An exciton in one subband of a thick well

The attraction v is the mean of 1/√(r² + z²) over a Gaussian separation z with standard deviation w = 1. In excitonic units the relative motion in the continuum plane has H = −½∇² + V, with V = −v. Enclose E, the third level with angular momentum m = 0.

Bounds are rounded outwards (lower ones down, upper ones up), and coefficients so as to lower each tangent and raise the parabola. Gaps and percentages come from the printed numbers.

Near 0, v ≈ 0.7979 ln(2.119/r), and far out v ≈ 1/r − 0.5/r³. Since V ≥ −1/r, the Coulomb level with two nodes, n = 5/2, gives E ≥ −1²/(2·2.5²) = −2/25. V is convex in 1/r, so it lies above its tangent at r = 6.4, −0.0035 − 0.9664/r. Hence E ≥ −0.0035 − 0.9664²/(2·2.5²) ≥ −0.0783. V is concave in r², so it lies below the parabola −0.05992 + 0.00003193r² that touches at r = 25. Its frequency is ω = √0.00006386, so E ≤ −0.05992 + 5ω ≤ −0.01996.

Some values, each from the unrounded v:
r | r·v | V | tangent | parabola
0.4 | 0.554 | −1.39 | −2.42 | −0.0599
1 | 0.790 | −0.790 | −0.970 | −0.0599
3 | 0.954 | −0.318 | −0.326 | −0.0596
6 | 0.987 | −0.164 | −0.165 | −0.0588
9 | 0.994 | −0.110 | −0.111 | −0.0573
10 | 0.995 | −0.0995 | −0.100 | −0.0567
20 | 0.999 | −0.0499 | −0.0518 | −0.0471
30 | 0.999 | −0.0333 | −0.0357 | −0.0312
60 | 1.00 | −0.0167 | −0.0196 | 0.0550

Temple's E ≥ ⟨H⟩ − variance/(ρ − ⟨H⟩) needs a floor ρ under all but three levels of m = 0. The tangent at r = 12, with n = 7/2, gives −0.00057 − 0.9899²/(2·3.5²) ≥ −0.04057. That is used as ρ.

Lehmann's and Ritz's bounds from (1 + αr)exp(−αr), with a geometric sequence of α chosen afresh in each row. The moments (uncertified) are Ritz's, and the variance is that of the mixture with the highest Temple bound. Gaps are relative to the binding at the best upper bound.
functions | first α | ratio | ⟨r⟩ | ⟨v⟩ | variance | lower | upper | gap/binding | seconds, given the α
3 | 0.2 | 2 | 13.7 | 0.103 | 2.8e-4 | −0.075 | −0.058 | 0.29 | 0.07
4 | 0.2 | 2 | 13.7 | 0.104 | 2.2e-4 | −0.071 | −0.058 | 0.22 | 0.04
5 | 0.2 | 2 | 13.8 | 0.103 | 5.6e-5 | −0.0620 | −0.0589 | 0.052 | 0.06
7 | 0.2 | 2 | 13.8 | 0.102 | 3.2e-5 | −0.0607 | −0.0589 | 0.030 | 0.07
10 | 0.2 | 1.5 | 12.7 | 0.110 | 1.0e-5 | −0.05987 | −0.05945 | 0.0071 | 0.2
14 | 0.08 | 1.5 | 12.7 | 0.110 | 1.3e-6 | −0.059574 | −0.059506 | 0.0011 | 0.1
19 | 0.05 | 1.5 | 12.7 | 0.110 | 5.9e-8 | −0.0595105 | −0.0595073 | 5.4e-5 | 0.2

So −0.0595105 ≤ E ≤ −0.0595073. Half of the variance comes from r < 0.22 with three functions, and from r < 0.0017 with 19. Relative to the binding energy, the earlier lower bounds fall short of the best upper one by 34% (Coulomb) and 32% (tangent).

Varying w:
w | tangent | parabola | lower | upper
0.35 | −0.0798 | −0.01998 | −0.067848 | −0.067797
0.7 | −0.0791 | −0.01997 | −0.06272 | −0.06261
1 | −0.0783 | −0.01996 | −0.059511 | −0.059507
1.4 | −0.0767 | −0.01992 | −0.056302 | −0.056249
2.8 | −0.0706 | −0.01974 | −0.048694 | −0.048666